How low can the lattice energy of rigid-ion Cs₂S be, over all crystal structures?

Ions are modelled as classical hard spheres with central point charges: Cs⁺ of radius 1.7 Å and S²⁻ of radius 1.85 Å. Two ions that don't overlap have the energy Z_i Z_j/r, with r in Å, so the unit is e²/(4πε₀ Å), about 14.4 eV. The radii only define a model, which needn't reproduce a real compound. Bound E₀, the infimum of the Ewald energy per formula unit over all periodic arrangements with the composition Cs₂S, at any density and with any cell.

Bounds are rounded outwards (lower ones down, upper ones up). Gaps and the bounds on M come from the printed energy bounds.

Onsager spreads each charge over its ion's surface. By Newton's theorem no pair energy changes, and the total with the self-energies Z²/(2R) is a nonnegative field energy. So E₀ ≥ −(2/1.7 + 4/1.85)/2 ≈ −(1.1765 + 2.1622)/2 ≥ −1.670. Shells of like sign may overlap, since that only lowers their repulsion. So the cations' shells can grow by δ if the anions' shrink by δ. The best δ solves 2/(1.7 + δ)² = 4/(1.85 − δ)², and δ = −0.23 gives E₀ ≥ −(2/1.47 + 4/2.08)/2 ≈ −(1.3605 + 1.9231)/2 ≥ −1.642.

The contact distances are Cs–Cs 3.4, Cs–S 3.55, S–S 3.7, and the radius ratio is 0.92. Each structure type (or its antitype) below has its free parameters tuned within a range and is shrunk until ions touch. Only the lowest six of seven types, and their nearest shells, are listed.
type | S around Cs | touching, to 0.5% | volume (Å³) | E, at most
fluorite | 4 at 3.55, 12 at 6.80 | Cs–S | 138 | −1.4193
rutile (c/a = 0.71) | 3 at 3.55–3.56, 2 at 6.05 | Cs–S | 183 | −1.3551
anatase (c/a = 2.76) | 3 at 3.55–3.56, 4 at 7.48 | Cs–S | 212 | −1.3517
CdI₂ (c/a = 1.22) | 3 at 3.55, 3 at 6.62 | Cs–S | 200 | −1.3378
ideal cristobalite | 2 at 3.55, 6 at 8.93 | Cs–S | 551 | −1.2544
cuprite | 2 at 3.55, 6 at 6.80 | Cs–S | 276 | −1.2514
The first is Fm-3m with a = 8.198, S at (0, 0, 0), Cs at (1/4, 1/4, 1/4).
The fluorite type lies 0.2227 above the better smearing bound. No shells overlap in it, so all of that is field energy.

More generally, replace each pair energy by a smooth h_ij(r) that is no larger beyond contact. If the matrix of Fourier transforms ĥ_ij(k) is positive semidefinite, the sum of h over all pairs and self-pairs is a sum of squares over k, so E₀ ≥ −[2h_CsCs(0) + h_SS(0)]/2. A semidefinite program takes h_ij as a Gaussian-smoothed pair energy plus a polynomial in r² times a Gaussian, and interval arithmetic verifies it. Its dual is the relaxed optimum, a set of neighbour shells (uncertified, and counted only above 0.02 neighbours) that no crystal need have. Gaps are relative to the best lattice energy found.
method | S touching Cs | h_CsCs(0), h_SS(0) | lower bound | gap | seconds (per Gaussian width)
ionic radii | – | 0.5882, 2.1622 | −1.670 | 18% | –
shifted radii | – | 0.680, 1.923 | −1.642 | 16% | –
degree 3 | 5.84 | 0.57904, 1.84453 | −1.5014 | 5.8% | 0.7
degree 7 | 5.41 | 0.595, 1.755 | −1.4725 | 3.7% | 1.1
degree 15 | 5.35 | 0.5944, 1.7501 | −1.4695 | 3.5% | 2.3
degree 23 | 5.34 | 0.59425, 1.75017 | −1.4694 | 3.5% | 3.3
So −1.4694 ≤ E₀ ≤ −1.4193.

nearest shells | relaxed optimum | fluorite type
Cs around Cs | 9.06 at 3.91, 18.5 at 6.13 | 6 at 4.10, 12 at 5.80
S around Cs | 5.34 at 3.55, 13.9 at 6.68 | 4 at 3.55, 12 at 6.80
S around S | 12.1 at 5.27, 6.5 at 7.40 | 12 at 5.80, 6 at 8.20
Without the hard cores between like charges, the gap grows by less than a hundredth of itself.

Write E = −2M/3.55, so that M is the Madelung constant at the contact distance. The fluorite type has M ≥ 2.5192, and no arrangement of these ions has M > 2.6082.